The Ge–Br spin correlation in GeBr from density matrices under an energy cap

GeBr has a bond of 2.35 Å, with z pointing from Ge to Br. Ĥ is the Coulomb Hamiltonian of 11 electrons (56 more are frozen) in 8 orbitals: 13σ² 14σ² 7π⁴ 15σ² 8π¹ of Hartree–Fock (ROHF) in cc-pVTZ, and the 2 virtual combinations closest to the STO-3G space. Its rounded integrals define a finite-basis problem, not the continuum one. Energies are in mEh, with totals counted from E(ROHF) = −4647.888 Eh. The spin-averaged Fock levels are 13σ −998 (91% on Br), 14σ −614 (71% on Ge), 7π −426/−424, 15σ −409 (51% on Br), 8π −115/65 and 16σ 219 (72% on Ge). Percentages are uncertified weights of orbitals on atoms and, below, of vectors in excitations i → a of the ROHF determinant (only the largest are listed).

ψ is the lowest of 252 ²B₁ states (in C₂v), and A is the Ge–Br spin correlation, the scalar product of the valence spins on the two atoms. Operators are projected on these states. Atomic orbitals are the valence STO-3G functions, projected on the active orbitals and Löwdin-orthogonalized. Enclose ⟨A⟩ in ψ by semidefinite programs over the 352 elements of the spin-averaged one- and two-electron density matrices, given the electron number N, the spin S and an upper bound U on the energy. Only the mean of S² is imposed, which is weaker than working in the state of largest S_z. Bounds are rounded outwards. Widths are taken from the printed bounds; other table entries, intermediate steps and diagnostics use unrounded values.

On the ²B₁ states, verified factorizations give A₋ = −2.5 ≤ A ≤ A₊ = 0. Every state has ⟨O†O⟩ ≥ 0 for O ~ aa (D), a†a† (Q) and a†a (G), and ⟨O†O + OO†⟩ ≥ 0 for aaa (T1) and a†aa (T2). For O ~ a†a that keep its spin and spatial symmetry, the eigenstate ψ also obeys 8 Brillouin equations ⟨[Ĥ, O]⟩ = 0 (B) and, being the lowest, stability, ⟨[O†, [Ĥ, O]]⟩ ≥ 0 (St). So ⟨A⟩ lies between the extremes of A over all density matrices that pass these tests and have ⟨Ĥ⟩ ≤ U; no gap is needed. With U = −27.24, from full CI, verified dual solutions give these intervals, whose widths are in units of 0.0873, the distance from ROHF's −0.3758 to the uncertified true −0.4631:
conditions | largest block | seconds | energy ≥ | ⟨A⟩ | width
D and occupations ≤ 2 | 16 | 0.26 | −4491 | [−13.13, 9.38] | 260
DQ | 16 | 0.33 | −82 | [−1.64, 0.13] | 20
DQG | 24 | 1.2 | −32.3 | [−0.70, −0.35] | 4.0
DQG + B | 24 | 1.1 | −32.3 | [−0.67, −0.36] | 3.6
DQG + T1 + T2 | 160 | 27 | −27.69 | [−0.507, −0.430] | 0.88
DQG + T1 + T2 + B | 160 | 27 | −27.69 | [−0.501, −0.435] | 0.76

B removes 11% of the DQG width. It cannot raise the energy bound, since the relaxed set is closed under orbital rotations. T1 and T2 take the distance from that bound to U from 5.06 to 0.45, for which a square-root law predicts a width of 0.35×√(0.45/5.06) ≈ 0.10; it is 0.077. Keeping occupations between 0 and 2, DQG + B gives [−0.72, −0.33] without D, [−1.22, −0.19] without Q and [−1.63, 0.12] without G.

On states of this N and S, with the squares O†O sorted by O's spin, the DQG certificates read, with rounded multipliers, A + 0.70 ⪰ 0.0167(U − Ĥ) + squares, whose mean in ψ includes 34% from triplet G, 29% from singlet G and 27% from singlet Q; and −0.35 − A ⪰ 0.0158(U − Ĥ) + squares, whose mean in ψ includes 36% from triplet G, 32% from singlet G and 24% from singlet Q. DQG's extreme one-electron density matrices (uncertified) differ most in:
element | at the minimum | in ψ | at the maximum
7π–8π | 0.142 | 0.045 | −0.008
8π (one orbital) | 0.106 | 0.040 | 0.048
15σ–16σ | −0.016 | 0.001 | 0.025
14σ–16σ | 0.035 | 0.020 | 0.001
The minimum has |⟨[Ĥ, O]⟩| = 54 for the rotation of 7π into 8π, and a violated doublet T2 condition, led by a†(8π) a(8π) a(14σ). The maximum has |⟨[Ĥ, O]⟩| = 33 for the rotation of 7π into 8π, and a violated doublet T2 condition, led by a†(8π) a(14σ) a(8π).

Looser caps give these intervals, beside the extremes over genuine states under the same cap:
cap U | all ²B₁ states (uncertified) | DQG | DQG + B | DQG + B + St
none | – | [−3.01, 0.19] | [−3.01, 0.19] | [−3.01, 0.19]
0 (ROHF) | [−0.81, −0.21] | [−0.98, −0.18] | [−0.92, −0.20] | [−0.92, −0.20]
−26.2 (CISD) | [−0.52, −0.41] | [−0.71, −0.33] | [−0.69, −0.35] | [−0.69, −0.35]
−27.24 (full CI) | [−0.468, −0.458] | [−0.70, −0.35] | [−0.67, −0.36] | [−0.67, −0.36]

The ROHF value, −0.3758, is first excluded by DQG + T1 + T2, and DQG + T1 + T2 + B proves that correlation in this space lowers ⟨A⟩ by 0.059 to 0.126. ⟨A⟩ is negative, as DQG is the first to prove.